A moment bootstrap for the spinless t–V model on a chain with hexagons and four sites per cell at n = 3/8

Spinless fermions move on an infinite one-dimensional lattice with sites A, B, C and D in each cell. Each cell's bonds, with the far end's cell offset in brackets, are of five types:
  α: A–B
  β: B–D
  γ: C–D
  δ: A–A(1)
  ζ: D–D(1)
Coordination numbers are 3 for A, 2 for B, 1 for C, and 4 for D.

  H = Σ_bonds [−t T_ij + V n_i n_j],

with T_ij = c†_i c_j + h.c. and n_i = c†_i c_i. Here t = 1 and V = −0.5. There are n = 3/8 fermions per site, or 3/2 per cell, and e is the ground-state energy per site. Which families of operators raise the lower bound on e most?

Bounds on e are rounded outwards (lower ones down, upper ones up). Gaps and percentages come from the rounded bounds.

For any operators O_a, the matrix ⟨O_a† O_b⟩ is positive semidefinite. The expectation values (moments) of a ground state averaged over the symmetries of H obey this. So the least energy of all symmetric moments that do, and that have the given density, is a lower bound, which a sum of squares certifies. Sites are named by position, so B1 is site B of cell 1. The equations of motion
  [c(A1), H] = −[c(A0) + c(B1) + c(A2)] − 0.5 [n(A0) + n(B1) + n(A2)] c(A1),
  [c(B0), H] = −[c(A0) + c(D0)] − 0.5 [n(A0) + n(D0)] c(B0),
  [c(C0), H] = −c(D0) − 0.5 n(D0) c(C0)
suggest which O to try.

Positive density matrices on single bonds, kept throughout, give e ≥ −1.05902. At that optimum the amplitudes g = ⟨c†_i c_j⟩ around site D have Σg² = 0.447² + 0.224² + 2 × 0.500² ≈ 0.750, above Pauli's limit ⟨n⟩(1 − ⟨n⟩) = 0.500 × 0.500 ≈ 0.250. Operators are taken from windows: those of radius 0 to 2, counted in bonds, around the sites A0 B0 D0 A1 B1 D1 hold 6, 12 and 20 sites. Taking as O every c_i and c†_i in the largest window gives −0.74125. With windows of radius 0, 1 and 2 this bound is −0.86477, −0.74917 and −0.74125.

Upper bounds come from trial states. Uncorrelated sites, filled at random, have energy −45/512. A Hartree–Fock state with about equal densities on equivalent sites gives e ≤ −0.70631. Matrix-product states of bond dimension 16, 40 and 100 give e ≤ −0.70737, −0.70856 and −0.70868. A gap is the distance from a lower bound to −0.70868, relative to the energy −45/512 + 0.70868 ≈ 0.62079 gained over the uncorrelated sites.

Each round now tries every remaining family and keeps the best. One-site operators fill the window of radius 2, and the others that of radius 1, which has 12 bonds. Here a pair i, j is a bond; a triple i, j, k is any three connected sites; l is two bonds from i; ñ_i = n_i − ½. Adjoints are included. The 5-site ρ is the density matrix of the sites A0 B0 C0 D0 A1 and A0 B0 C0 D0 D1. A ground state also has ⟨[H, O]⟩ = 0, which is tried for number-conserving O of low degree whose equation needs no new moments. Trials above a size limit were skipped. Each entry is the rise of the rounded lower bound, in percent of the distance 0.03257 from −0.74125 to the upper bound, and 0 stands for anything under 0.05.
family | new moments at first | round 1 | round 2 | round 3 | round 4
{n_i, c†_i c_j} | 152 | 15.1 | 0.5 | 0 | 0
c_i c_j | 28 | 0 | 0 | 0 | 0
ñ_i c_j | 210 | 69.9 | kept | kept | kept
ñ_i ñ_j | 28 | 0 | 0 | 0 | 0
c†_i c_j c_k | 784 | 45.0 | 8.1 | not tried | not tried
ñ_i ñ_j c_k | 954 | 20.6 | 7.6 | not tried | not tried
c†_i c_l | 166 | 0 | 0 | 0 | 0
c_i c_l | 96 | 0 | 0 | 0 | 0
ñ_i c_l | 506 | 0 | 8.7 | kept | kept
5-site ρ | 214 | 25.9 | 3.0 | 0.3 | 0.3
⟨[H, O]⟩ = 0 | 0 | no equations | 1.2 | 0.5 | kept
Once ñ_i c_j is in, the gain from ñ_i c_l grows from 0% to 8.7%. Once ñ_i c_j is in, the gain from ⟨[H, O]⟩ = 0 grows from 0% to 1.2%. Most of what c†_i c_j c_k offered in round 1 is also supplied by ñ_i c_j. Most of what 5-site ρ offered in round 1 is also supplied by ñ_i c_j.

In the ladder each row adds to those above it. The last columns are some uncertified means at one optimum. Sums and limits use their unrounded values.
added | moments | largest matrix | seconds for this solve alone | lower bound | gap | T_ij on α | T_ij on β | T_ij on δ | T_ij on ζ | n_i n_j on ζ | Σg² | Pauli's limit
bonds only | 14 | 2 | <0.1 | −1.05902 | 56% | 0.894 | 0.894 | 1.000 | 1.000 | 0.000 | 0.750 | 0.250
c_i | 55 | 20 | <0.1 | −0.74125 | 5.2% | 0.566 | 0.593 | 0.505 | 0.366 | 0.334 | 0.223 | 0.250
ñ_i c_j | 265 | 44 | 0.1 | −0.71848 | 1.6% | 0.572 | 0.575 | 0.499 | 0.386 | 0.256 | 0.218 | 0.250
ñ_i c_l | 965 | 88 | 1 | −0.71566 | 1.1% | 0.569 | 0.582 | 0.501 | 0.387 | 0.247 | 0.219 | 0.250
⟨[H, O]⟩ = 0 | 965 | 88 | 1 | −0.71551 | 1.1% | 0.569 | 0.585 | 0.501 | 0.386 | 0.248 | 0.219 | 0.250
5-site ρ | 1069 | 88 | 1 | −0.71540 | 1.1% | 0.568 | 0.585 | 0.502 | 0.386 | 0.248 | 0.219 | 0.250

From the bound −0.71540 after round 4, leaving out c_i costs 0.03601; ñ_i c_j costs 0.01262; ñ_i c_l costs 0.00171; ⟨[H, O]⟩ = 0 costs 0.00016; 5-site ρ costs 0.00011.

The gap 0.00672 of the best bound splits among the terms of H by the difference of their uncertified means:
term | coefficient per site | mean in the bound | in the best trial state | part of the gap
T_ij on α bonds | −0.25 | 0.56843 | 0.56965 | −0.0003
n_i n_j on α bonds | −0.125 | 0.11253 | 0.10318 | 0.0012
T_ij on β bonds | −0.25 | 0.58516 | 0.58583 | −0.0002
n_i n_j on β bonds | −0.125 | 0.12159 | 0.11971 | 0.0002
T_ij on γ bonds | −0.25 | 0.48652 | 0.49807 | −0.0029
n_i n_j on γ bonds | −0.125 | 0.00815 | 0.01043 | −0.0003
T_ij on δ bonds | −0.25 | 0.50174 | 0.48473 | 0.0043
n_i n_j on δ bonds | −0.125 | 0.17672 | 0.16328 | 0.0017
T_ij on ζ bonds | −0.25 | 0.38618 | 0.37508 | 0.0028
n_i n_j on ζ bonds | −0.125 | 0.24807 | 0.24614 | 0.0002

Result: −0.71540 ≤ e ≤ −0.70868, a gap of 1.1%.